Ground-state bootstrap of two planar rotors with antiferromagnetic coupling

The angles φⱼ have period 2π, and nⱼ = −i ∂/∂φⱼ has no cut-off. H = n₁² + n₂² + V, with
  V = 6 cos(φ₁ − φ₂) + 2 cos 3φ₁ + 2 cos 3φ₂.
Bound the ground energy E₀ on both sides.

Bounds are rounded outwards (lower ones down, upper ones up). Gaps and growth factors come from the printed numbers.

The ground state is invariant under (φ₁, φ₂) → (−φ₁, −φ₂) and (φ₁, φ₂) → (φ₂, φ₁). For an angle θ, write i[H, θ] = 2κm with [θ, m] = i, and V′ = i[m, V]. The stationarity of m sin tθ is the recursion 2κt⟨m cos tθ m⟩ = ⟨V′ sin tθ⟩ − ½κt³⟨cos tθ⟩. For instance, at t = 1:
  θ = 3φ₁: κ = 9, m = (1/3)n₁, V′ = −2 sin(φ₁ − φ₂) − 2 sin 3φ₁
    ⟨m cos θ m⟩ = (−2 − 9⟨cos 3φ₁⟩ − 2⟨cos(2φ₁ + φ₂)⟩ + 2⟨cos(4φ₁ − φ₂)⟩ + 2⟨cos 6φ₁⟩)/36
  θ = φ₁ − φ₂: κ = 2, m = 0.5n₁ − 0.5n₂, V′ = −6 sin(φ₁ − φ₂) − 3 sin 3φ₁ + 3 sin 3φ₂
    ⟨m cos θ m⟩ = −0.75 − 0.25⟨cos(φ₁ − φ₂)⟩ − 0.375⟨cos(2φ₁ + φ₂)⟩ − 0.375⟨cos(φ₁ + 2φ₂)⟩ + 0.75⟨cos(2φ₁ − 2φ₂)⟩ + 0.375⟨cos(4φ₁ − φ₂)⟩ + 0.375⟨cos(φ₁ − 4φ₂)⟩

For a real periodic F, H is the local energy ε = (H exp F)/exp F plus a positive form in the operators ∂ⱼ − ∂ⱼF. Take
  F = −0.96 cos(φ₁ − φ₂) − 0.16 cos 3φ₁ − 0.16 cos 3φ₂
  ∂₁F = 0.96 sin(φ₁ − φ₂) + 0.48 sin 3φ₁
  ∂₂F = −0.96 sin(φ₁ − φ₂) + 0.48 sin 3φ₂
  ε = −1.152 + 4.08 cos(φ₁ − φ₂) + 0.56 cos 3φ₁ − 0.4608 cos(2φ₁ + φ₂) − 0.4608 cos(φ₁ + 2φ₂) + 0.56 cos 3φ₂ + 0.9216 cos(2φ₁ − 2φ₂) + 0.4608 cos(4φ₁ − φ₂) + 0.4608 cos(φ₁ − 4φ₂) + 0.1152 cos 6φ₁ + 0.1152 cos 6φ₂
A sum of squares proves ε ≥ −4.59, so E₀ ≥ −4.59.

At level L, an operator O combines products of up to L of V's exponentials, and of up to L − 1 with one nⱼ. Every state has ⟨O†O⟩ ≥ 0, and the ground state is stationary and has ⟨O†[H, O]⟩ ≥ 0 too. The least and greatest ⟨H⟩ that they allow bound E₀, by exactly checked semidefinite duals. The gap is from the lower bound to the best trial energy, relative to the energy gained from V, −E₀ ≈ 4.04.

L | operators | lower, from ⟨O†O⟩ alone | lower | upper | gap | seconds
1 | 9 | −5.32 | −4.91 | none | 0.22 | 0.09
2 | 39 | −4.048 | −4.0396 | −0.03 | 7.3×10⁻⁴ | 0.3
3 | 105 | −4.03728 | −4.0366595 | −2.89 | 4.2×10⁻⁷ | 3

Trial states give E₀ ≤ −3.23 (a product state) and E₀ ≤ −4.0366578 (all |nⱼ| ≤ 15). With constraints left out at level 2:

restriction | lower | distance from the best trial energy grows by
no exponential multiplies an nⱼ | −4.069 | ×11
only multiples of one term's angle | −4.059 | ×7.6
⟨O†[H, O]⟩ ≥ 0 only at level 1, stationarity kept | −4.0457 | ×3.1
no product of two exponentials | −4.21 | ×59
no new operator uses 3φ₁ or 3φ₂ | −4.121 | ×29

The constraints bound other means too. The last two columns are uncertified.

mean of | certified at level 2, with ⟨H⟩ ≤ the trial energy | an optimum of ⟨O†O⟩ ≥ 0 at level 1 | product state
cos(φ₁ − φ₂) | [−0.7763, −0.7721] | −0.82 | −0.69
cos 3φ₁ | [−0.1809, −0.1713] | −0.48 | −0.21
n₁² | [0.648, 0.668] | 0.77 | 0.89
n₁n₂ | [−0.494, −0.481] | −0.27 | 0 within 10⁻⁴

The harmonic approximation min V + ½Σω, with min V ≈ −8.090 and ω ≈ 5.40, 6.97, gives −1.905, which is provably too high.